Extinction rate of a population with threshold infection, erosion and death by crowding

Each site of an infinite chain is empty (0) or holds a particle (1). Strings of adjacent sites change as follows:
1 → 0 at rate 1
100 → 110, 001 → 011 and 101 → 111 at rate 0.5 each
10 → 00 and 01 → 00 at rate 0.75 each
111 → 101 at rate 2
Bound the gap α above the empty state: the supremum of the rates at which the mean particle number decays exponentially from every finite start.

Bounds are rounded outwards (lower ones down, upper ones up). Percentages come from the printed bounds.

Let [w] count the occurrences of a pattern w, with * for any site, and let a prime denote the expected rate of change. Empty sites can be eliminated, as in [10] = [1] − [11]. Then
[1]′ = −1.5[1] + 0.5[11] − 0.5[1*1] − 1.5[111]
[11]′ = [1] − 4.5[11] − 2.5[111]
[1*1]′ = [11] − 5[1*1] + 0.5[111] + [1**1] − 0.25[1*11] − 0.25[11*1] − 3[1111]
[111]′ = [11] + 0.5[1*1] − 8[111] − 2.5[1111]

Lower bounds. These equations need not close. It is enough to find a combination F, at least a multiple of the particle number, with F′ ≤ −γF in every finite configuration; then α ≥ γ.
- F = [1] has F′ = −1.5[1] + 0.5[11] − 0.5[1*1] − 1.5[111]. On the configurations 1, 11, 101, 111, 1001, 1011, 1101, 1111, −F′/F is 1.50, 1.25, 1.75, 1.83, 1.50, 1.50, 1.50, 2.13. In general −F′ − 1.25F = 0.25[010] + 0.5[101] + 1.75[111] ≥ 0, so α ≥ 1.25.
- F = 6[1] + [11] has F′ = −8[1] − 1.5[11] − 3[1*1] − 11.5[111]. On the configurations 1, 11, 101, 111, 1001, 1011, 1101, 1111, −F′/F is 1.33, 1.35, 1.58, 2.08, 1.33, 1.50, 1.50, 2.43. In general −F′ − 1.33F = 0.02[1] + 0.17[11] + 3[101] + 14.5[111] ≥ 0, so α ≥ 1.33.
- F = 15[1] + [11] − 2[1*1] − 2[111] = 12[1] + [01] + 2[001] + 4[011] has F′ = −21.5[1] − [11] + 1.5[1*1] − 10[111] − 2[1**1] + 0.5[1*11] + 0.5[11*1] + 11[1111]. On the configurations 1, 11, 101, 111, 1001, 1011, 1101, 1111, −F′/F is 1.43, 1.42, 1.48, 1.74, 1.50, 1.49, 1.49, 1.75. In general −F′ − 1.41F = 0.145[1] + 1.525[101] + 3.935[111] + 0.205[0010] + 10[0111] + 2[1001] + 1.295[1011] + 1.5[1101] ≥ 0, so α ≥ 1.41.

Upper bounds. Ending the process once its particles span more than 3 sites only speeds the decay. The shapes 1, 11, 101, 111 then have the generator G = [[−3.5,1,0,0], [3.5,−4.5,0,1], [5,0,−6.5,0.5], [0,3.5,3,−7.5]]. The vector f = (25, 46, 30, 43) has −Gf = (41.5, 76.5, 48.5, 71.5) ≤ 1.67f, so α ≤ 1.67. Widths 2, 4, 6, 9, 12 with f optimized give 2.07, 1.536, 1.4808, 1.47383, 1.47358 (the last in 4 s).

An F with F′ ≥ −γF likewise gives α ≤ γ. Linear programs over the patterns up to each length, verified in integers, give:
length | α ≥ | α ≤ | seconds
1 | 1.25 | 3.00 | 0.2
2 | 1.34 | 2.21 | 0.2
3 | 1.437 | 1.63 | 0.2
4 | 1.47268 | 1.518 | 0.2
5 | 1.47344 | 1.488 | 0.3
6 | 1.47354 | 1.4781 | 0.7
8 | 1.47355 | 1.47404 | 16

So 1.47355 ≤ α ≤ 1.47358, a width of 0.0020% of the upper bound. Counts of single sites reach 85% of the upper bound.